Bounds on BeH₄⁶⁺ (centred tetrahedron, R = 2.5 bohr) carried over from other molecules

Two electrons move in the continuum around fixed nuclei: H(1), H(2), H(3) and H(4) form a regular tetrahedron, at a distance R from Be at its centre, where R = 2.5. In atomic units Ĥ = h₁ + h₂ + 1/r₁₂, with h = −∇²/2 − 4/r_Be − 1/r_H(1) − 1/r_H(2) − 1/r_H(3) − 1/r_H(4). Energies omit the nuclear repulsion, 4·4/2.5 + 6·1/4.082 ≈ 7.870. The point group is Td, with Be at (0, 0, 0) and H(1) at (1.44, 1.44, 1.44) and the others placed by symmetry. How well do certified results for other charges and sizes bound the energy E of its lowest singlet and triplet, with no new integral?

Bounds are rounded outwards (lower ones down, upper ones up), with L/κ and its weighted sum rounded down. Percentages come from the printed numbers.

Let another molecule have the certified lower bound L, and fit on some of these centres when enlarged κ times. Scaling gives κT − ΣZ/r + 1/r₁₂ ≥ L/κ with its charges Z, where T is the kinetic energy. Averaging over equivalent placings shares those charges out. From a library of solved molecules of comparable charge and size, a linear program picks some, with weights w that use no more repulsion than Ĥ has (Σw ≤ 1), and leave a share t = 1 − Σwκ ≥ 0 of T. If charges totalling z are missing once w is rounded down, they and tT are bounded like a hydrogenic atom, which costs z²/t for singlets and 5z²/(8t) for triplets. Then E is at least Σ wL/κ less that cost. Each row names a molecule, its charges and the centres that it is put on, and κ is the first two centres' distance here over that in the molecule (rounded up if irrational). The linear program is run with molecules of up to two, four and then five centres, and a run is left out if it closes under a tenth of the remaining gap to the direct upper bound below.

singlets of diatomics | L | κ | Z at Be | Z at H(1) | L/κ | w
Be₂⁶⁺ (4, 4) on Be, H(1) | −18.805 | 2.5/2.5 = 1 | 4 | 1 | −18.805 | 1
weighted sum |  | 1 | 4 | 1 | −18.8050 | 1

No charge is missing, so E ≥ −18.8050. From above, the library's best singlet trial function for this shape, that of LiH₄⁵⁺ (3, 1, 1, 1, 1) on Be, H(1), H(2), H(3), H(4), with κ = 1, has T ≤ 7.278, 1/r₁₂ ≤ 1.568 and Σ1/r ≥ 5.374 at Be and 0.800 at H(1)/H(2)/H(3)/H(4), so E ≤ 7.278 + (1.568 − 4·5.374 − 4·0.800) ≤ −15.850.

triplets of diatomics | L | κ | Z at Be | Z at H(1) | L/κ | w
Be₂⁶⁺ (4, 4) on Be, H(1) | −18.805 | 2.5/2.5 = 1 | 4 | 1 | −18.805 | 1
weighted sum |  | 1 | 4 | 1 | −18.8050 | 1

No charge is missing, so E ≥ −18.8050.

triplets of up to five centres | L | κ | Z at Be | Z at H(1) | L/κ | w
He₄H⁷⁺ (1, 2, 2, 2, 2) on Be, H(1), H(2), H(3), H(4) | −7.602 | 2.5/2.5 = 1 | 1 | 2 | −7.602 | 1/6
LiH₄⁵⁺ (3, 1, 1, 1, 1) on Be, H(1), H(2), H(3), H(4) | −8.303 | 2.5/2.5 = 1 | 3 | 1 | −8.303 | 1/6
BLi⁶⁺ (5, 3) on Be, H(1) | −19.815 | 2.5/2.5 = 1 | 5 | 0.75 | −19.815 | 2/3
weighted sum |  | 1 | 4 | 1 | −15.8609 | 1

No charge is missing, so E ≥ −15.8609. From above, the library's best triplet trial function for this shape, that of LiH₄⁵⁺ (3, 1, 1, 1, 1) on Be, H(1), H(2), H(3), H(4), with κ = 1, has T ≤ 5.440, 1/r₁₂ ≤ 0.509 and Σ1/r ≥ 3.629 at Be and 0.840 at H(1)/H(2)/H(3)/H(4), so E ≤ 5.440 + (0.509 − 4·3.629 − 4·0.840) ≤ −11.927.

Solving this system directly shows the losses. In brackets is each bound's distance from the direct upper bound, relative to the ionization energy (the ion's ground energy, from a separate trial function, less this level's upper bound: −9.600 + 16.855 = 7.255 for ¹A₁, −9.600 + 12.513 = 2.913 for ³A₁):

spin | direct enclosure | direct, without electron repulsion | carried lower bounds | carried upper bound
singlet | [−16.8556232, −16.8556027] | −19.202 (32%) | −18.8050 (27%) | −15.850 (14%)
triplet | [−12.514648, −12.513751] | −13.215 (24%) | −18.8050 (216%), −15.8609 (115%) | −11.927 (20%)